A few dressed operators in place of all of T1 and T2: two C–C π bonds and one lone pair of the molecule C=C=C=N

The molecule C₃H₃N (SMILES C=C=C=N, with its heavy atoms numbered from the left). It lies in the xy plane. Bond lengths in Å: C1–C2 1.31; C2–C3 1.27. We keep 6 electrons in 5 localized RHF/6-31G* orbitals, and freeze the other 22. Filled in the mean field: 1 = sp(N), 2 = π(C2–C3), 3 = πz(C1–C2). Empty: 4 = πz*(C1–C2), 5 = π*(C2–C3).

H = Σ h_pq E_pq + ½ Σ (pq|rs)(E_pq E_rs − δ_qr E_ps), where E_pq = a_p†a_q + b_p†b_q, and a and b annihilate up and down electrons. Our bounds are for this finite model, defined by these rounded integrals, with h_pq = h_qp, (pq|rs) = (qp|rs) = (rs|pq) and all others zero. All energies are in millihartree.
h11 = −2126, h22 = −2121, h33 = −1933, h44 = −1593, h55 = −1756, h12 = −66, h15 = 17, h25 = −31, h34 = 255
(11|11) = 713, (11|22) = 256, (11|33) = 178, (11|44) = 178, (11|55) = 324, (22|22) = 483, (22|33) = 361, (22|44) = 361, (22|55) = 474, (33|33) = 446, (33|44) = 460, (33|55) = 351, (44|44) = 503, (44|55) = 354, (55|55) = 503
(12|12) = 8, (13|13) = 1, (14|14) = 2, (15|15) = 42, (23|23) = 11, (24|24) = 9, (25|25) = 128, (34|34) = 131, (35|35) = 8, (45|45) = 8
(11|12) = 19, (11|15) = 113, (11|25) = −59, (11|34) = −33, (22|12) = −5, (22|15) = −45, (22|25) = 10, (22|34) = −91, (33|12) = −19, (33|15) = −35, (33|25) = 73, (33|34) = −16, (44|12) = −20, (44|15) = −35, (44|25) = 82, (44|34) = 3, (55|12) = 4, (55|15) = −33, (55|25) = −16, (55|34) = −85
(12|15) = 2, (12|25) = −29, (12|34) = 5, (13|14) = −1, (13|23) = −2, (13|24) = 2, (13|35) = −2, (13|45) = 1, (14|23) = 2, (14|24) = −2, (14|35) = 1, (14|45) = −1, (15|25) = −8, (15|34) = 10, (23|24) = −9, (23|35) = 7, (23|45) = −8, (24|35) = −7, (24|45) = 8, (25|34) = −23, (35|45) = −6

Can we bound the energy E of the lowest singlet to within 0.07 with a few well-chosen sums of cubic operators? The variational 2-RDM (two-electron reduced density matrix) lower bound, or bootstrap, is a semidefinite program. Its unknowns are the one- and two-body moments (expectation values), and it minimizes ⟨H⟩ under conditions that the true state meets. The moments that it finds, the minimizer, need not be those of any state. They can be taken real, and averaged over spin rotations and the changes of orbitals' signs that leave H unchanged. We start with the sum rules ⟨N⟩ = 6, ⟨E_pq N⟩ = 6⟨E_pq⟩ and ⟨S²⟩ = 0, and with ⟨O†O⟩ ≥ 0 for every O that removes two electrons (the P condition), adds two (Q) or moves one (G). The three-index conditions T1 and T2 are large, so we impose them only on a few chosen operators, such as eigenvectors of their matrices at the current minimizer. Each can give a separate inequality, or a row of a small matrix, which covers their combinations too. At each step we try further conditions, shortlist them by their results, and from that list keep the cheapest that meets the target, or else the cheapest that gains at least two thirds as much as the best.

For orbital 1, say, α1 = a1†a1, β1 = b1†b1, α1′ = 1 − α1, n1 = E11, m1 = 2 − n1, S1 is its spin, and z1 and d1 project on zero and double occupation. A configuration lists the number of electrons in each orbital. The upper bound comes from a trial state, here the lowest singlet eigenvector, at −7621.079. Its main configurations, with their weights rounded down, are 22200 95.0%, 22020 2.7%, 20202 1.8%, 21111 0.13%, 11202 0.06%, 20022 0.05%. Numbers are computed in floating point unless they are called proved. Proved bounds are rounded outwards. Unproved energies and gains can be off by 1 in their last digit, as we round them so that they add up. Working uses the printed numbers, an expectation value given without working uses the unrounded moments, and a 0 may be a small number rounded.

Step 1. P, Q and G give −7622.187, which leaves a gap of 1.108. We show a few of the moments, rounded, in units of 10⁻⁴. We mostly pick ones that differ a lot from the trial state's, or that a test below depends on.
moment | meaning | trial state | minimizer
m2m3 | holes in π(C2–C3) times holes in πz(C1–C2) | 37 | 98
m3n5 | holes in πz(C1–C2) times electrons in π*(C2–C3) | 42 | 103
n4n5 | electrons in πz*(C1–C2) times electrons in π*(C2–C3) | 41 | 106
E43² | a pair from πz(C1–C2) to πz*(C1–C2) | −3316 | −3360
E54² | a pair from πz*(C1–C2) to π*(C2–C3) | 37 | 139
E32E54 | electrons from π(C2–C3) to πz(C1–C2) and from πz*(C1–C2) to π*(C2–C3) | 223 | 312
E42E53 | electrons from π(C2–C3) to πz*(C1–C2) and from πz(C1–C2) to π*(C2–C3) | 212 | 407
Against the trial state, the minimizer changes the terms of H that move no electrons by +1.24. Among the others, it saves most on moving two electrons from π(C2–C3) and πz(C1–C2) to πz*(C1–C2) and π*(C2–C3) (−0.66), then a pair from πz(C1–C2) to πz*(C1–C2) (−0.57), then a pair from π(C2–C3) to π*(C2–C3) (−0.55).

Erdahl's T1 condition is ⟨O†O + OO†⟩ ≥ 0 for any sum O of products of three annihilators. The three-body terms cancel. T2 is like T1, but for products of a creator followed by two annihilators.
We count one eigenvector for each spin multiplet, and mark the quartets with a star. T1's lowest eigenvalues are −32, −32, −31, −30, −2.5, −0.9. T2's lowest eigenvalues are −56, −55, −54, −53, −33, −33.

To find the numbered tests, we scan thousands of simple three-index inequalities at the minimizer, and pick a few that it breaks, favouring short ones with a large estimated gain.

(1) This tests the amplitude for moving two electrons from π(C2–C3) and πz*(C1–C2) to πz(C1–C2) and π*(C2–C3) with the T2 operators u = b5†a2a5, v = b5†a3a4 and w = b4†a3a5, writing (u,v) for ⟨u†v + vu†⟩.
(u,u) = ⟨α2α5β5′ + α2′α5′β5⟩ = ⟨½ n5 − d5 + ⅔ S2·S5⟩ = ½(428) − 211 + ⅔(−3) = 1
(v,v) = ⟨α3α4β5′ + α3′α4′β5⟩ = ⟨½ n4 − ¼ m3n4 + ¼ m3n5 − ¼ n4n5 + ⅓ S3·S4 + ⅓ S3·S5 + ⅓ S4·S5⟩ = ½(599) − ¼(1190) + ¼(103) − ¼(106) + ⅓(−4) + ⅓(4) + ⅓(−4) ≈ −0.1, which is already impossible
(w,w) = ⟨α3β4′α5 + α3′β4α5′⟩ = ⟨½ n5 + ¼ m3n4 − ¼ m3n5 − ¼ n4n5 + ⅓ S3·S4 + ⅓ S3·S5 + ⅓ S4·S5⟩ = ½(428) + ¼(1190) − ¼(103) − ¼(106) + ⅓(−4) + ⅓(4) + ⅓(−4) ≈ 458
(u,v) = ⟨a2†a5†a4a3⟩ = ⟨⅙ E23E54 − ⅙ E53E24⟩ = ⅙(4) − ⅙(4) = 0
(u,w) = ⟨−a3†b5†b4a2⟩ = ⟨−⅓ E32E54 − ⅙ E52E34⟩ = −⅓(312) − ⅙(−188) ≈ −73
(v,w) = ⟨−a5†b5†b4a4⟩ = ⟨−½ E54²⟩ = −½(139) = −69.5
For O = 5u + 4v + w, (O,O) = 25(1) + 16(−0.1) + 458 + 40(0) + 10(−73) + 8(−69.5) ≈ −805, which is impossible. The trial state gives 88.

T2′ extends T2 by letting each of its two squares add its own single annihilators, on any of the same orbitals, to O. Three sets in braces give the orbitals for each of O's three factors. Eigenvectors halfway to the trial state are taken at the mean of its moments and the minimizer's. Hastings's perturbative operators are [T, a_p] for empty p and [T†, a_p] for filled p, where T = ½ Σ (pi|qj) E_pi E_qj/(ε_i + ε_j − ε_p − ε_q), over filled i, j and empty p, q, has the double excitations of first-order perturbation theory, and ε is the diagonal of the Fock matrix.
A condition's cost is its number of Lagrange multipliers: one for an equation or inequality, and r(r + 1)/2 for each spin block with r rows, which makes 1000 for P, Q and G. Its gain is the rise in the bound when we add it and solve again.
To search for good orbitals for a type of condition, we estimate the gains of many choices, solve with up to three of the most promising, and list the best. Other candidates may just take the orbitals of a numbered test. In all we solve with 13 conditions, and list 12.
condition | cost | gain
(1) alone | 1 | 0.582
4 lowest T1 eigenvectors as separate inequalities | 4 | 0.582
4 lowest T2 eigenvectors as separate inequalities | 4 | 0.594
4 lowest T1 eigenvectors as one matrix | 10 | 0.593
4 lowest T1 eigenvectors halfway to the trial state as one matrix | 10 | 0.689
4 lowest T2 eigenvectors as one matrix | 10 | 0.595
4 lowest T2 eigenvectors halfway to the trial state as one matrix | 10 | 0.695
T2 on {2,5}†{3}{4} | 13 | 0.027
8 lowest T2 eigenvectors as one matrix | 29 | 0.658
8 lowest T1 eigenvectors as one matrix | 36 | 0.651
T2′ on the commutators [H, a_p] | 120 | 0.000
T2′ on the perturbative operators | 120 | 0.135
We keep (1) alone, and the gap falls to 0.526.

Step 2. The unit is now 10⁻⁵.
moment | meaning | trial state | minimizer
m3n4 | holes in πz(C1–C2) times electrons in πz*(C1–C2) | 11508 | 11951
m3n5 | holes in πz(C1–C2) times electrons in π*(C2–C3) | 418 | 775
n4n5 | electrons in πz*(C1–C2) times electrons in π*(C2–C3) | 409 | 811
E43² | a pair from πz(C1–C2) to πz*(C1–C2) | −33164 | −33700
E42E53 | electrons from π(C2–C3) to πz*(C1–C2) and from πz(C1–C2) to π*(C2–C3) | 2119 | 2937

T1's lowest eigenvalues are −169, −161, −158, −140, −85, −84. T2's lowest eigenvalues are −315, −294, −292, −285, −244, −237. The lowest eigenvector of T2 begins 0.46 a2†a3b2 − 0.35 a3†b5a2 − 0.32 b3†b5b2 − 0.28 a2†b3a2 + 0.25 a5†b5a4. These terms carry 58% of its weight, and on their own give ⟨O†O + OO†⟩ = 7725, so the small terms are what makes it negative.

(2) This tests the amplitude for moving two electrons from π(C2–C3) and πz*(C1–C2) to πz(C1–C2) and π*(C2–C3) with the T2 operators u = a5†a3a4, v = b3†b2a3 and w = b2†a3b3.
(u,u) = ⟨α3α4α5′ + α3′α4′α5⟩ = ⟨½ n4 − ¼ m3n4 + ¼ m3n5 − ¼ n4n5 + ⅓ S3·S4 − ⅓ S3·S5 − ⅓ S4·S5⟩ = ½(6025) − ¼(11951) + ¼(775) − ¼(811) + ⅓(−57) − ⅓(52) − ⅓(−63) ≈ 0.4
(v,v) = ⟨β2α3β3′ + β2′α3′β3⟩ = ⟨½ m3 − z3 − ⅔ S2·S3⟩ = ½(6014) − 2965 − ⅔(−45) = 72
(w,w) = ⟨β2′α3β3 + β2α3′β3′⟩ = ⟨½ m2 + z3 − ½ m2m3⟩ = ½(3945) + 2965 − ½(665) = 4605
(u,v) = ⟨−a5†b2†b3a4⟩ = ⟨−⅓ E23E54 − ⅙ E53E24⟩ = −⅓(56) − ⅙(56) = −28
(u,w) = ⟨a5†b3†b2a4⟩ = ⟨⅓ E32E54 + ⅙ E52E34⟩ = ⅓(2775) + ⅙(−1878) = 612
(v,w) = 0
For O = 11u + 2v − w, (O,O) = 121(0.4) + 4(72) + 4605 + 44(−28) − 22(612) − 4(0) ≈ −9755, which is impossible. The trial state gives 745.

We solve with 12 conditions, and list 10.
condition | cost | gain
lowest T1 eigenvector | 1 | 0.059
lowest T2 eigenvector | 1 | 0.086
4 lowest T1 eigenvectors as separate inequalities | 4 | 0.078
4 lowest T2 eigenvectors as separate inequalities | 4 | 0.094
(2) with any coefficients | 6 | 0.176
4 lowest T1 eigenvectors as one matrix | 10 | 0.089
4 lowest T2 eigenvectors as one matrix | 10 | 0.111
T1 on {3}{2,5}{3,4} | 24 | 0.154
8 lowest T1 eigenvectors as one matrix | 36 | 0.179
8 lowest T2 eigenvectors as one matrix | 36 | 0.148
We keep (2) with any coefficients, and the gap falls to 0.350.

Step 3. The unit is now 10⁻⁴.
moment | meaning | trial state | minimizer
n4 | electrons in πz*(C1–C2) | 585 | 599
z3 | πz(C1–C2) empty | 284 | 288
S3·S5 | spin correlation of πz(C1–C2) and π*(C2–C3) | 3 | 6
E32E54 | electrons from π(C2–C3) to πz(C1–C2) and from πz*(C1–C2) to π*(C2–C3) | 223 | 246
E52E43 | electrons from π(C2–C3) to π*(C2–C3) and from πz(C1–C2) to πz*(C1–C2) | 514 | 575

T1's lowest eigenvalues are −8.1, −7.5, −5.1, −4.6, −3.1, −2.7. T2's lowest eigenvalues are −13, −12, −11, −9.8, −9.6, −8.8. The lowest eigenvector of T2 begins 0.39 a5†b5a4 + 0.33 a3†b5a2 + 0.31 b3†b5b2 + 0.28 b5†b5b4 + 0.28 a4†b5a2. These terms carry 51% of its weight, and on their own give ⟨O†O + OO†⟩ = 26.

(3) This tests the amplitude for moving two electrons from π(C2–C3) and πz*(C1–C2) to πz(C1–C2) and π*(C2–C3) with the T2 operators u = b3†a3a4, v = b2†a3a5 and w = b1†a3a5.
(u,u) = ⟨α3β3′α4 + α3′β3α4′⟩ = ⟨½ m3 − z3 + ⅔ S3·S4⟩ = 4
(v,v) = ⟨β2′α3α5 + β2α3′α5′⟩ = ⟨½ m3 − ¼ m2m3 + ¼ m2n5 − ¼ m3n5 + ⅓ S2·S3 + ⅓ S2·S5 + ⅓ S3·S5⟩ = 470
(w,w) = ⟨β1′α3α5 + β1α3′α5′⟩ = ⟨½ m3 − ¼ m1m3 + ¼ m1n5 − ¼ m3n5 + ⅓ S1·S3 + ⅓ S1·S5 + ⅓ S3·S5⟩ = 295
(u,v) = ⟨−a5†b3†b2a4⟩ = ⟨−⅓ E32E54 − ⅙ E52E34⟩ = −52
(u,w) = ⟨−a5†b3†b1a4⟩ = ⟨−⅓ E31E54 − ⅙ E51E34⟩ = 16
(v,w) = ⟨b2†b1α3′ − b2†b1α5⟩ = ⟨⅓ E21m3 − ⅓ E21n5 − ⅙ E23E31 − ⅙ E51E25⟩ = −25
For O = 19u + 2v − w, (O,O) = 361(4) + 4(470) + 295 + 76(−52) − 38(16) − 4(−25) = −841, which is impossible. The trial state gives 136.

We solve with 11 conditions, and list 10.
condition | cost | gain
lowest T1 eigenvector | 1 | 0.052
lowest T2 eigenvector | 1 | 0.052
(3) alone | 1 | 0.020
4 lowest T1 eigenvectors as separate inequalities | 4 | 0.070
4 lowest T2 eigenvectors as separate inequalities | 4 | 0.087
8 lowest T1 eigenvectors as separate inequalities | 8 | 0.085
4 lowest T1 eigenvectors as one matrix | 10 | 0.072
4 lowest T2 eigenvectors as one matrix | 10 | 0.117
4 lowest T2 eigenvectors halfway to the trial state as one matrix | 10 | 0.107
T1 on {4}{2,5}{3,4} | 24 | 0.018
We keep the 4 lowest T2 eigenvectors as separate inequalities, and the gap falls to 0.263.

Step 4. The unit is now 10⁻⁵.
moment | meaning | trial state | minimizer
z3 | πz(C1–C2) empty | 2838 | 2862
S2·S4 | spin correlation of π(C2–C3) and πz*(C1–C2) | 24 | −6
S3·S5 | spin correlation of πz(C1–C2) and π*(C2–C3) | 28 | 56
E23E31 | electrons from πz(C1–C2) to π(C2–C3) and from sp(N) to πz(C1–C2) | −14 | −67
E52E43 | electrons from π(C2–C3) to π*(C2–C3) and from πz(C1–C2) to πz*(C1–C2) | 5140 | 5604
Against the trial state, the minimizer changes the terms of H that move no electrons by +0.558. Among the others, it saves most on moving two electrons from π(C2–C3) and πz(C1–C2) to πz*(C1–C2) and π*(C2–C3) (−0.232), then a pair from πz(C1–C2) to πz*(C1–C2) (−0.166), then a pair from π(C2–C3) to πz*(C1–C2) (−0.087).

T1's lowest eigenvalues are −45, −39, −32, −21, −20, −16. T2's lowest eigenvalues are −79, −74, −68, −60, −57, −53. The lowest eigenvector of T2 begins 0.63 a3†a5b3 − 0.31 a3†b5a3 + 0.31 b3†b5b3 + 0.30 a5†b5a5 − 0.28 a3†b3a2. These terms carry 76% of its weight, and on their own give ⟨O†O + OO†⟩ = 167.

(4) This tests the amplitude for moving an electron from sp(N) to π(C2–C3) with the T2 operators u = b3†a2a3, v = b3†a1a3 and w = b4†a2a4.
(u,u) = ⟨α2α3β3′ + α2′α3′β3⟩ = ⟨½ m3 − z3 + ⅔ S2·S3⟩ = ½(5865) − 2862 + ⅔(−99) = 4.5
(v,v) = ⟨α1α3β3′ + α1′α3′β3⟩ = ⟨½ m3 − z3 + ⅔ S1·S3⟩ = ½(5865) − 2862 + ⅔(−4) ≈ 68
(w,w) = ⟨α2α4β4′ + α2′α4′β4⟩ = ⟨½ n4 − d4 + ⅔ S2·S4⟩ = ½(5985) − 2872 + ⅔(−6) = 116.5
(u,v) = ⟨−a2†a1α3′ + a2†a1β3′⟩ = ⟨⅙ E21m3 − ⅓ E23E31⟩ = ⅙(48) − ⅓(−67) ≈ 30
(u,w) = ⟨−a3†b4†b3a4⟩ = ⟨⅔ S3·S4⟩ = ⅔(−59) ≈ −39
(v,w) = 0
For O = 3u − v + w, (O,O) = 9(4.5) + 68 + 116.5 − 6(30) + 6(−39) − 2(0) = −189, which is impossible. The trial state gives 31.

We solve with 12 conditions, and list 10.
condition | cost | gain
(4) alone | 1 | 0.019
4 lowest T1 eigenvectors as separate inequalities | 4 | 0.042
4 lowest T2 eigenvectors as separate inequalities | 4 | 0.052
4 lowest T1 eigenvectors as one matrix | 10 | 0.042
4 lowest T1 eigenvectors halfway to the trial state as one matrix | 10 | 0.045
4 lowest T2 eigenvectors as one matrix | 10 | 0.057
4 lowest T2 eigenvectors halfway to the trial state as one matrix | 10 | 0.060
8 lowest T1 eigenvectors as one matrix | 36 | 0.052
4 lowest T2 eigenvectors in one matrix with those kept | 36 | 0.067
T2 on {2,3}†{3}{4,5} | 46 | 0.025
We keep the 4 lowest T2 eigenvectors as separate inequalities, and the gap falls to 0.211.

Step 5.
moment | meaning | trial state | minimizer
m2m3 | holes in π(C2–C3) times holes in πz(C1–C2) | 374 | 214
m2n4 | holes in π(C2–C3) times electrons in πz*(C1–C2) | 398 | 255
m3n4 | holes in πz(C1–C2) times electrons in πz*(C1–C2) | 11508 | 11605
m3n5 | holes in πz(C1–C2) times electrons in π*(C2–C3) | 418 | 275
E52E43 | electrons from π(C2–C3) to π*(C2–C3) and from πz(C1–C2) to πz*(C1–C2) | 5140 | 5503

T1's lowest eigenvalues are −24, −22, −19, −16, −10, −5.9. T2's lowest eigenvalues are −47, −39, −36, −30*, −28, −27. The lowest eigenvector of T2 begins 0.48 a2†a4b2 − 0.45 a2†a3b2 − 0.28 a2†a4b1 − 0.27 a2†b4a2 + 0.24 a2†b3a2. These terms carry 64% of its weight, and on their own give ⟨O†O + OO†⟩ = 12849.

(5) This tests the amplitude for moving two electrons from πz(C1–C2) and πz*(C1–C2) to π(C2–C3) and π*(C2–C3) with the T2 operators u = b5†a3a4, v = b4†a2a4 and w = b3†a2a3.
(u,u) = ⟨α3α4β5′ + α3′α4′β5⟩ = ⟨½ n4 − ¼ m3n4 + ¼ m3n5 − ¼ n4n5 + ⅓ S3·S4 + ⅓ S3·S5 + ⅓ S4·S5⟩ = 5
(v,v) = ⟨α2α4β4′ + α2′α4′β4⟩ = ⟨½ n4 − d4 + ⅔ S2·S4⟩ = 106
(w,w) = ⟨α2α3β3′ + α2′α3′β3⟩ = ⟨½ m3 − z3 + ⅔ S2·S3⟩ = 22
(u,v) = ⟨−a2†b5†b4a3⟩ = ⟨−⅓ E23E54 − ⅙ E53E24⟩ = −40
(u,w) = ⟨a2†b5†b3a4⟩ = ⟨⅙ E23E54 + ⅓ E53E24⟩ = 10
(v,w) = ⟨−a3†b4†b3a4⟩ = ⟨⅔ S3·S4⟩ = −35
For O = 5u + 2v + w, (O,O) = 25(5) + 4(106) + 22 + 20(−40) + 10(10) + 4(−35) = −269, which is impossible. The trial state gives 38.

condition | cost | gain
lowest T1 eigenvector | 1 | 0.008
(5) alone | 1 | 0.024
4 lowest T1 eigenvectors as separate inequalities | 4 | 0.021
4 lowest T2 eigenvectors as separate inequalities | 4 | 0.030
4 lowest T2 eigenvectors as one matrix | 7 | 0.036
8 lowest T1 eigenvectors as separate inequalities | 8 | 0.029
4 lowest T1 eigenvectors as one matrix | 10 | 0.021
8 lowest T2 eigenvectors as one matrix | 29 | 0.047
4 lowest T2 eigenvectors in one matrix with those kept | 67 | 0.053
We keep the 4 lowest T2 eigenvectors as one matrix, and the gap falls to 0.175.

Step 6.
moment | meaning | trial state | minimizer
m2m3 | holes in π(C2–C3) times holes in πz(C1–C2) | 374 | 219
m3n4 | holes in πz(C1–C2) times electrons in πz*(C1–C2) | 11508 | 11618
m3n5 | holes in πz(C1–C2) times electrons in π*(C2–C3) | 418 | 237
E43² | a pair from πz(C1–C2) to πz*(C1–C2) | −33164 | −33274
E54² | a pair from πz*(C1–C2) to π*(C2–C3) | 373 | 462

T1's lowest eigenvalues are −27, −21, −16, −16, −6.6, −5.3. T2's lowest eigenvalues are −41, −38, −33, −33, −28, −25*. The lowest eigenvector of T2 begins 0.48 a2†b4a3 − 0.33 b5†b5b2 − 0.30 a2†a4b3 − 0.28 a5†a5b2 + 0.24 a3†a3b2. These terms carry 57% of its weight, and on their own give ⟨O†O + OO†⟩ = 5788.

(6) This tests the amplitude for moving a pair from πz*(C1–C2) to π*(C2–C3) with the T1 operators u = a3a4b4 and v = a3a5b5.
(u,u) = ⟨α3α4β4 + α3′α4′β4′⟩ = ⟨½ m3 + d4 − ½ m3n4⟩ = ½(5877) + 2864 − ½(11618) = −6.5, which is already impossible
(v,v) = ⟨α3α5β5 + α3′α5′β5′⟩ = ⟨½ m3 + d5 − ½ m3n5⟩ = ½(5877) + 2002 − ½(237) = 4822
(u,v) = ⟨a5†b5†b4a4⟩ = ⟨½ E54²⟩ = ½(462) = 231
For O = 20u − v, (O,O) = 400(−6.5) + 4822 − 40(231) = −7018, which is impossible. The trial state gives 689.

condition | cost | gain
lowest T2 eigenvector | 1 | 0.012
(6) with any coefficients | 3 | 0.013
4 lowest T1 eigenvectors as separate inequalities | 4 | 0.014
4 lowest T2 eigenvectors as separate inequalities | 4 | 0.033
4 lowest T1 eigenvectors as one matrix | 10 | 0.017
4 lowest T1 eigenvectors halfway to the trial state as one matrix | 10 | 0.022
4 lowest T2 eigenvectors as one matrix | 10 | 0.037
T1 on {3}{4,5}{4,5} | 11 | 0.013
8 lowest T1 eigenvectors as one matrix | 36 | 0.049
4 lowest T2 eigenvectors in one matrix with those kept | 121 | 0.065
We keep the 8 lowest T1 eigenvectors as one matrix, and the gap falls to 0.126.

We stop here, at our limit of six steps.

These six additions cost 58, and fall short of the target. Leaving out each addition in turn would lose 0.000, 0.005, 0.000, 0.073, 0.031 and 0.049. For comparison, P, Q and G would leave 0.115 with all of T1 at a cost of 875, or 0.007 with all of T2′ at a cost of 10455.

For the conditions that we kept, the Lagrange multipliers write H as a constant plus terms with nonnegative expectation values (a sum-of-squares certificate, too long to print). Rounding them and the trial state, checking in exact arithmetic and rounding the result outwards proves −7621.206 ≤ E ≤ −7621.078.
Evaluating the certificate in the trial state shows where the remaining gap is, rounded so as to add up: 0.002 in P, 0.005 in Q, 0.066 in G, 0.008 in (2) with any coefficients, 0.016 in step 4's addition, 0.016 in step 5's addition and 0.013 in step 6's addition. The other conditions have under 0.001 each.